Pairing of 14 active electrons in shells of a circular disc: quasi-spin bounds

Above four frozen levels, the model keeps five levels at ε = 0, 0.8, 1.7, 3, 3.4 (in model units), with room for Ω = 2, 2, 2, 2, 1 time-reversed pairs. All 14 electrons are paired (seniority 0). With p_j pairs in level j, and S₊ = Σ S_j₊ creating a pair in any state,
H = 1.6 p₂ + 3.4 p₃ + 6 p₄ + 6.8 p₅ − G S₊S₋, G = 0.2.
Bound the lowest energy E in this sector.

Bounds are rounded outwards (lower ones down, upper ones up), and the terms that go into them to the safe side. Gaps come from the printed numbers, unless stated otherwise.

The levels are quasi-spins 1, 1, 1, 1, 1/2, with S_j₊S_j₋ = p_j(Ω_j − p_j + 1). The Fermi sea p = (2, 2, 2, 1, 0) gives E ≤ 16 − 0.2·(2·1 + 2·1 + 2·1 + 1·2) = 14.4. The total quasi-spin is ≤ 9/2, so its Casimir gives S₊S₋ ≤ 7·3 = 21 and E ≥ 16 − 0.2·21 = 11.8. The state φ that attains 21 fills each level to 7/9, and has energy (7/9)·28.8 − 4.2 ≤ 18.200.

Schur complement. The state φ draws 7 of 9 places without replacement, so its energy variance is (7·2/8)·[146.48/9 − (28.8/9)²] ≤ 10.5623. Orthogonal to φ the quasi-spin is ≤ 7/2, so S₊S₋ ≤ 6·2 and H ≥ 16 − 0.2·12 = 13.6. The lower root of (18.2 − E)(13.6 − E) = 10.5623 gives E ≥ 11.918.

Cauchy–Schwarz. Here the hole ordering S₊S₋ = S₋S₊ + 5 does better. With weights w = 0.058, 0.075, 0.113, 0.432, 0.322 of sum 1, S₋S₊ ≤ Σ S_j₋S_j₊/w_j, so H ≥ Σ f_j(p_j) − 1 with convex f_j:
f₁ = −(0.2/0.058)(p + 1)(2 − p), increments 0, 6.897
f₂ = 1.6 p − (0.2/0.075)(p + 1)(2 − p), increments 1.600, 6.933
f₃ = 3.4 p − (0.2/0.113)(p + 1)(2 − p), increments 3.400, 6.940
f₄ = 6 p − (0.2/0.432)(p + 1)(2 − p), increments 6.000, 6.926
f₅ = 6.8 p − (0.2/0.322)(p + 1)(1 − p), increments 7.421
The 7 smallest increments end at 6.933 (next: 6.940) and give p = (2, 2, 1, 2, 0), so E ≥ 0 + 3.2 − 0.1399 + 12 − 0.6212 − 1 ≥ 13.438.

Two-level pieces. Write H as a sum of four pieces, each with one step of the spectrum and a share of G, so that E is at least the sum of their minima. With q pairs above level k, a piece is tridiagonal in q, for two quasi-spins that Perron–Frobenius makes maximal.
k | piece | quasi-spins | q | lowest ≥
1 | 1.6 q − 0.002 S₊S₋ | 1, 7/2 | 5 to 7 | 7.9659
2 | 1.8 q − 0.024 S₊S₋ | 2, 5/2 | 3 to 5 | 5.0776
3 | 2.6 q − 0.172 S₊S₋ | 3, 3/2 | 1 to 3 | 0.6812
4 | 0.8 q − 0.002 S₊S₋ | 4, 1/2 | 0 to 1 | −0.0281
Piece 1 has diagonal (7.966, 9.572, 11.186) and off-diagonal −0.002·(√24, √14). Shifted by −7.9659, its pivots are 0.000100, 0.646, 3.2 > 0.
Piece 2 has diagonal (5.088, 6.864, 8.736) and off-diagonal −0.024·(√32, √30). Shifted by −5.0776, its pivots are 0.0104, 0.0141, 2.4 > 0.
Piece 4 has diagonal (−0.028, 0.762) and off-diagonal −0.002·(√14). Shifted by 0.0281, its pivots are 0.000100, 0.23 > 0.
Summing all four, E ≥ 13.696.

Barta. No off-diagonal element of H is positive, so E is at least the least local energy Hψ/ψ of any ψ > 0. With the amplitude Π x_j^p_j on each placement of the 7 pairs, Hψ/ψ = Σ 2ε_j p_j − G[7 + (Σ p_j/x_j)(Σ (Ω_j − p_j) x_j)]. For x = 1, 0.78, 0.52, 0.16, 0.069, the five lowest of the 14 fillings p and the highest are
(2, 2, 2, 1, 0): 16 − 0.2·(7 + 14.6603·0.229) ≥ 13.928
(2, 2, 2, 0, 1): 16.8 − 0.2·(7 + 22.9031·0.32) ≥ 13.934
(2, 0, 2, 2, 1): 25.6 − 0.2·(7 + 32.839·1.56) ≥ 13.954
(1, 1, 2, 2, 1): 27.2 − 0.2·(7 + 33.121·1.78) ≥ 14.008
(2, 1, 1, 2, 1): 23.8 − 0.2·(7 + 32.1979·1.3) ≥ 14.028
(1, 2, 2, 2, 0): 22 − 0.2·(7 + 19.9103·1.069) ≥ 16.343
So E ≥ 13.928.

The projected BCS state (S₁₊ + 0.76 S₂₊ + 0.48 S₃₊ + 0.099 S₄₊ + 0.049 S₅₊)⁷|0⟩/7! has a squared norm of about 0.000426, the t⁷ coefficient of (1 + t)² (1 + 0.5776 t)² (1 + 0.2304 t)² (1 + 0.009801 t)² (1 + 0.002401 t). It has ⟨p⟩ ≈ 1.99, 1.98, 1.95, 0.957, 0.128 and, from unrounded values, Σ 2ε_j⟨p_j⟩ ≤ 16.40453 and ⟨S₊S₋⟩ ≥ 11.69234, so E ≤ 16.40453 − 0.2·11.69234 ≤ 14.0661. Barta's least and greatest local energies Hψ/ψ for a converged ψ > 0 (14 components, 10 ms) give 14.0586 ≤ E ≤ 14.0587, with ⟨p⟩ ≈ 1.99, 1.98, 1.95, 0.966, 0.119. That upper bound is a gain of 0.3413 on the sea, of which this projected state misses 2.2%.

The column G = 0.2 gives the gap from each lower bound above to 14.0587, as a share of that gain. The other two use their own gains, and retuned, unrounded bounds.
method | G = 0.05 | G = 0.2 | G = 0.8 | time
Casimir | 3448% | 662% | 91% | <1 ms
Schur | 8803% | 627% | 26% | <1 ms
Cauchy–Schwarz | 799% | 182% | 33% | 70 ms
two-level pieces | 312% | 106% | 11% | 0.1 s
Barta | 116% | 38% | 3.4% | 70 ms